Magnetization steps of spins 1/2 on a polyhedron of 4 triangles, 4 pentagons and 2 hexagons

All 14 sites have spin s = 1/2. H = Σ J Sᵢ·Sⱼ over 22 bonds:
J = 1 on the path 1–2–…–14, 1–3, 1–10, 2–7, 3–5, 4–11, 6–14, 8–13, 9–13, 12–14
Bound the lowest energy E(S) of each total spin. With M the total Sᶻ, which M are provably the ground state's in H − hM?

Bounds on E(S) are rounded outwards (lower ones down, upper ones up), and the largest ε is rounded up. Gaps, steps and percentages come from the printed numbers.

The polarized state has E(7) = 22×0.25 = 5.5. A magnon Σ uᵢS⁻ᵢ lowers this by ε if εuᵢ = Σⱼ J sⱼ(uᵢ − uⱼ). Here Σⱼ J sⱼ is 1.5 on {1,2,4…12,14} and 2 on {3,13}, which leads to ε(ε − 1)(ε − 2)²(ε² − 3ε + 1)(ε² − 3ε + 3/2)²(ε² − 4ε + 7/2)² = 0. The largest ε is the top root of ε² − 4ε + 7/2, just under 2.7072 (2-fold). Magnons are bosons whose hard cores and SᶻSᶻ repulsion (J > 0) only raise the energy, so E(7 − k) ≥ 5.5 − 2.7072k, and ε is the saturation field.

For S = 3, split H − (8/3)M into solvable pieces, whose minima add up to a lower bound. S(A) sums the spins on the sites A, and a ⊗ b → c gives the sizes of two spins and of their sum. M′ is a piece's own M:
  (1/3) S₁·S₁₀ − (1/3)M′ is least at 1/2 ⊗ 1/2 → 0: (1/3)×(−3/4) − (1/3)×0 = −1/4; likewise S₂·S₇, S₄·S₁₁, S₅·S₆, S₆·S₁₄, S₇·S₈, S₉·S₁₀ and S₁₁·S₁₂
  S₆·S₇ − M′ is least at 1/2 ⊗ 1/2 → 0: −3/4 − 1×0 = −3/4; likewise S₁₀·S₁₁
  (2/3) S₆·S(5,14) − M′ is least at 1/2 ⊗ 1 → 1/2: (2/3)×(−1) − 1×(1/2) = −7/6; likewise S₇·S(2,8), S₁₀·S(1,9) and S₁₁·S(4,12)
  (1/2) S(1,2,3)² − (4/3)M′ is least at spin 1/2: (1/2)×(3/4) − (4/3)×(1/2) = −7/24; likewise S(3,4,5)², S(8,9,13)² and S(12,13,14)²
Bonds in several pieces get their full J: 2/3 + 1/3 = 1 on 1–10 (and bonds equivalent by symmetry). The pieces' fields total 4/3 + 1 + 1/3 = 8/3 on 1, 2, 4, 5, 8, 9, 12, 14; 2×4/3 = 8/3 on 3, 13; 2×1 + 2×1/3 = 8/3 on 6, 7, 10, 11. Subtract the squares' s(s+1) terms, 9/2. The sum is −8×1/4 − 2×3/4 − 4×7/6 − 4×7/24 − 9/2 = −83/6, so at M = S, E(S) ≥ −83/6 + (8/3)S.

A moment bound minimizes ⟨H⟩ requiring only ⟨O†O⟩ ≥ 0 for spin polynomials O of a given degree (at degree 3, scalars and vectors on connected sites), and that S² acts as S(S+1) in the moments used. From degree 2 it also uses two facts about a sector's lowest state: ⟨[H, Sᵢ·Sⱼ×Sₖ]⟩ = 0, and ⟨[O, [H, O]]⟩ ≥ 0 for O = Σ c Sᵢ·Sⱼ. At S = 3 the sizes are 18 (<0.1 s), 444 (0.9 s) and 1297 (2 s) moments. Certified bounds on E(S), with the pieces retuned for each S:
S | multiplets | magnons ≥ | pieces ≥ | degree 1 ≥ | degree 2 ≥ | degree 3 ≥ | trial ≤
6 | 13 | 2.792 | 2.583 | −3.804 | 2.670 | 2.791 | 2.793
5 | 77 | 0.085 | −0.334 | −6.124 | −0.050 | 0.131 | 0.167
4 | 273 | −2.622 | −3.137 | −8.058 | −2.480 | −2.281 | −2.126
3 | 637 | −5.329 | −5.834 | −9.605 | −4.418 | −4.278 | −4.094
2 | 1001 | −8.036 | −7.500 | −10.745 | −5.734 | −5.610 | −5.414
1 | 1001 | −10.744 | −7.500 | −11.438 | −6.500 | −6.383 | −6.270
0 | 429 | −13.451 | −7.500 | −11.674 | −6.730 | −6.568 | −6.476

Relative to the spectrum's width, about 5.5 + 6.476 = 11.976, the worst gaps to the trial energies are 58% for magnons (at S = 0), 17% for pieces (at S = 2), 55% for degree 1 (at S = 6), 3.0% for degree 2 (at S = 4) and 1.6% for degree 3 (at S = 2).

M = S is lowest wherever its trial energy − hS is below the lower bound − hS′ of every other spin S′. That proves these steps below saturation:
  M = 0 between h = 0 and −6.383 + 6.476 = 0.093
  M = 1 between h = −6.27 + 6.568 = 0.298 and −5.61 + 6.27 = 0.66
  M = 2 between h = −5.414 + 6.383 = 0.969 and −4.278 + 5.414 = 1.136
  M = 3 between h = −4.094 + 5.61 = 1.516 and −2.281 + 4.094 = 1.813
  M = 4 between h = −2.126 + 4.278 = 2.152 and 0.131 + 2.126 = 2.257
  M = 5 between h = 0.167 + 2.281 = 2.448 and 2.792 − 0.167 = 2.625
  M = 6 between h = 2.793 − 0.131 = 2.662 and 5.5 − 2.793 = 2.707
The widest of these, at 1/7 of the full M, spans 13% of the saturation field.